Rabi model with a Stark term: third level of a sector

A doublet (σz = ±1, σ₊ = σ₋† = |↑⟩⟨↓|) couples to an untruncated oscillator a. In units of a's quantum,
H = a†a + 0.5σz − 0.25σz a†a + 0.6(a + a†)(σ₊ + σ₋).
Enclose the third-lowest eigenvalue E among the states that H connects to |0,↓⟩ (no quanta).

Bounds are rounded outwards (lower ones down, upper ones up). Gaps come from the printed numbers.

aσ₊ annihilates |0,↓⟩, and a†σ₊ and a†σ₋ alternately generate |0,↓⟩, |1,↑⟩, |2,↓⟩, |3,↑⟩, |4,↓⟩, …. In this chain d(n) = ⟨n|H|n⟩ and β(n) = ⟨n−1|H|n⟩², counting sites from 0.
|2j,↓⟩: d(2j) = 2j − 0.5 + 0.25(2j) = 2.5j − 0.5, β(2j) = 0.36(2j).
|2j+1,↑⟩: d(2j+1) = (2j+1) + 0.5 − 0.25(2j+1) = 1.5j + 1.25, β(2j+1) = 0.36(2j+1).
Thus d = −0.5, 1.25, 2, 2.75, 4.5, 4.25, 7, 5.75, … and β = 0, 0.36, 0.72, 1.08, 1.44, 1.8, 2.16, 2.52, ….

For any weight q > 0, a link can lower the energy by at most qψ(n)² + (β/q)ψ(n−1)², by a completed square. So H ≥ diag R, with R(n) = d(n) − q(n) − β(n+1)/q(n+1) and q(0) = 0. For the tail, q(2j) = 0.64(2j) and q(2j+1) = 0.4(2j+1) give
R(2j) = 2.5j − 0.5 − 0.64(2j) − 0.9 = 1.22j − 1.4,
R(2j+1) = 1.5j + 1.25 − 0.4(2j+1) − 0.5625 = 0.7j + 0.2875.
Beyond site 8, R(n) ≥ R(9) = 3.0875 ≥ x = 1.673, so there the pivots of H − x, eliminated inwards by p(n) = d(n) − x − β(n+1)/p(n+1), are at least q(n). From q(9) = 3.6, rounding down:
p(8): 7.827 − 3.24/3.6 → 6.927
p(7): 4.077 − 2.88/6.927 → 3.661
p(6): 5.327 − 2.52/3.661 → 4.638
p(5): 2.577 − 2.16/4.638 → 2.111
p(4): 2.827 − 1.8/2.111 → 1.974
p(3): 1.077 − 1.44/1.974 → 0.347
p(2): 0.327 − 1.08/0.347 → −2.786
p(1): −0.423 + 0.72/2.786 → −0.165
p(0): −2.173 + 0.36/0.165 → 0.008
With two negative pivots, Sylvester's law of inertia allows at most two levels below x, so E ≥ 1.673.

Cutting the chain after site 8 can only raise each level (Ritz). At x = 1.675, rounding up:
p(8): 7.825 → 7.825
p(7): 4.075 − 2.88/7.825 → 3.707
p(6): 5.325 − 2.52/3.707 → 4.646
p(5): 2.575 − 2.16/4.646 → 2.111
p(4): 2.825 − 1.8/2.111 → 1.973
p(3): 1.075 − 1.44/1.973 → 0.346
p(2): 0.325 − 1.08/0.346 → −2.796
p(1): −0.425 + 0.72/2.796 → −0.167
p(0): −2.175 + 0.36/0.167 → −0.019
Three are negative, so E < 1.675.

Likewise, with more digits and enough sites to converge, for levels 1 to 4:
level | uncoupled | lower | upper
1 | −0.5 | −0.7165 | −0.7164
2 | 1.25 | 0.6146 | 0.6147
3 | 2 | 1.6737 | 1.6738
4 | 2.75 | 2.6238 | 2.6239
Levels 3 and 4 stay at least 0.950 apart.

Levels 2 to 4 have the mean spacing D ≈ 1.00. Each row is a separate certificate, whose pivots keep more digits than the worked ones.
last site kept | lower (pivots) | upper (chain cut there) | gap/D | time
2 | 0.98 (tail) | 2.59 | 1.6 | 3 ms
3 | 1.04 (tail) | 1.96 | 0.92 | 3 ms
5 | 1.668 | 1.693 | 0.025 | 3 ms
7 | 1.67356 | 1.67407 | 5.1e-4 | 4 ms
9 | 1.6737225 | 1.6737261 | 3.6e-6 | 6 ms
11 | 1.673723846 | 1.673723859 | 1.3e-8 | 4 ms
(tail): set by the least R further out.

The uncertified eigenvector's largest weights are 41% on |1,↑⟩, 34% on |3,↑⟩ and 13% on |4,↓⟩, with ⟨a†a⟩ ≈ 2.30 and ⟨σz⟩ ≈ 0.600.